Sharing the kinetic energy among the terms of the potential 0.5 ln r + 0.25r^(3/2) + r⁴

In the continuum in three dimensions, H = −∇² + V(r) (ħ = 1, mass ½), with V(r) = 0.5 ln r + 0.25r^(3/2) + r⁴. Bound the lowest level E for ℓ = 0, ℓ = 4 and ℓ = 6 by splitting H into three one-term problems. Errors, in brackets, are relative to the kinetic energy.

Bounds are rounded outwards (lower ones down, upper ones up), and the scaled levels ε are rounded down. Errors come from the printed numbers.

Give each term a share x of T = −∇². The lowest level of a sum is at least the sum of the lowest levels, which by scaling are 0.5[ε − ½ ln(0.5/x)] for 0.5 ln r, 0.25^(4/7) x^(3/7) ε for 0.25r^(3/2) and x^(2/3) ε for r⁴. Each ε is the level for coefficients of unit size. It depends on λ, where the centrifugal term is (λ² − ¼)/r². Validated node counts bound ε from below. The best shares make ⟨T⟩ equal in the pieces' own ground states. Next, λ²/r² can have its own shares y, so that a piece's kinetic part is proportional to x(−d²/dr² − 1/(4r²)) + yλ²/r², and its own λ is λ√(y/x). The best y make the pieces agree on ⟨1/r²⟩ too. Moments are uncertified, as is a piece's slack, which is its energy in the true state minus its lowest level. Errors are measured from the middle of the true level's interval.

For ℓ = 0, λ = 0.5, and the true level has 3.89649 < E < 3.89650, ⟨T⟩ ≈ 2.68 and ⟨1/r²⟩ ≈ 3.35. With ε = 1.04433, 2.70809 and 3.79967, equal shares give 0.421 + 0.766 + 1.827, or E ≥ 3.01 (33%), and ⟨T⟩ ≈ 0.750, 0.985 and 3.65. Shares 0.0934, 0.058 and 0.8486 give 0.1027 + 0.3620 + 3.4058, or E ≥ 3.870 (0.99%), with ⟨T⟩ ≈ 2.68, 2.67 and 2.68, and ⟨1/r²⟩ ≈ 4.35, 3.70 and 3.23. With both kinds of share:
term | x | y | own λ | ε | level | ⟨1/r²⟩ | share of slack
0.5 ln r | 0.067 | 0.151 | 0.75062 | 1.23003 | 0.1125 | 3.37 | 76%
0.25r^(3/2) | 0.053 | 0.0697 | 0.57339 | 2.82542 | 0.3633 | 3.37 | 14%
r⁴ | 0.88 | 0.7793 | 0.47052 | 3.70979 | 3.4067 | 3.37 | 10%
This sums to E ≥ 3.882 (0.54%), so y removes 45% of the error. The radial function exp(−½(r/b)²) has ⟨H⟩ ≈ 1.5/b² + 0.00912249 + 0.5 ln b + 0.319614b^(3/2) + 3.75b⁴. At b = 0.744 that is 2.7099 − 0.1387 + 0.2051 + 1.1490, so E ≤ 3.926 (1.1%). The radial function exp(−½(r/b)^2.3) has ⟨H⟩ ≈ 1.874426/b² − 0.035711 + 0.5 ln b + 0.273854b^(3/2) + 2.32226b⁴. At b = 0.836 that is 2.68198 − 0.12527 + 0.20933 + 1.13432, so E ≤ 3.9004 (0.15%).

For ℓ = 4, λ = 4.5, and the true level has 19.96173 < E < 19.96174, ⟨T⟩ ≈ 13.1 and ⟨1/r²⟩ ≈ 0.511. With ε = 2.49711, 8.45069 and 19.3012, equal shares give 1.15 + 2.39 + 9.28, or E ≥ 12.8 (55%), and ⟨T⟩ ≈ 0.750, 3.07 and 18.6. Shares 0.0191, 0.0265 and 0.9544 give 0.4323 + 0.8074 + 18.7099, or E ≥ 19.949 (0.097%), with ⟨T⟩ ≈ 13.1, 13.1 and 13.1, and ⟨1/r²⟩ ≈ 0.558, 0.534 and 0.509. With both kinds of share:
term | x | y | own λ | ε | level | ⟨1/r²⟩
0.5 ln r | 0.0079 | 0.0221 | 7.5265 | 2.955 | 0.44056 | 0.510
0.25r^(3/2) | 0.018 | 0.0289 | 5.7020 | 10.0282 | 0.81180 | 0.511
r⁴ | 0.9741 | 0.949 | 4.4416 | 19.0382 | 18.70804 | 0.511
This sums to E ≥ 19.9604 (0.010%), so y removes 90% of the error. The radial function r⁴ exp(−½(r/b)^2.4) has ⟨H⟩ ≈ 8.680035/b² + 0.293622 + 0.5 ln b + 0.63124b^(3/2) + 14.1437b⁴. At b = 0.815 that is 13.06791 + 0.19134 + 0.46444 + 6.24013, so E ≤ 19.9639 (0.017%).

For ℓ = 6, λ = 6.5, and the true level has 29.622388 < E < 29.622389, ⟨T⟩ ≈ 19.4 and ⟨1/r²⟩ ≈ 0.388. With ε = 2.82191, 11.0528 and 28.8151, equal shares give 1.31 + 3.13 + 13.85, or E ≥ 18.2 (59%), and ⟨T⟩ ≈ 0.750, 4.02 and 27.7. Shares 0.0129, 0.0211 and 0.966 give 0.49661 + 0.95780 + 28.15820, or E ≥ 29.6126 (0.050%), with ⟨T⟩ ≈ 19.4, 19.5 and 19.4, and ⟨1/r²⟩ ≈ 0.413, 0.402 and 0.388. With both kinds of share:
term | x | y | own λ | ε | level | ⟨1/r²⟩
0.5 ln r | 0.005 | 0.0143 | 10.992 | 3.30623 | 0.501822 | 0.389
0.25r^(3/2) | 0.014 | 0.0226 | 8.2585 | 13.258 | 0.963667 | 0.388
r⁴ | 0.981 | 0.9631 | 6.4404 | 28.5185 | 28.156112 | 0.388
This sums to E ≥ 29.62160 (0.0041%), so y removes 92% of the error. The radial function r⁶ exp(−½(r/b)^2.4) has ⟨H⟩ ≈ 12.39968/b² + 0.364678 + 0.5 ln b + 0.771408b^(3/2) + 23.058887b⁴. At b = 0.799 that is 19.42303 + 0.25248 + 0.55094 + 9.39778, so E ≤ 29.6243 (0.0099%).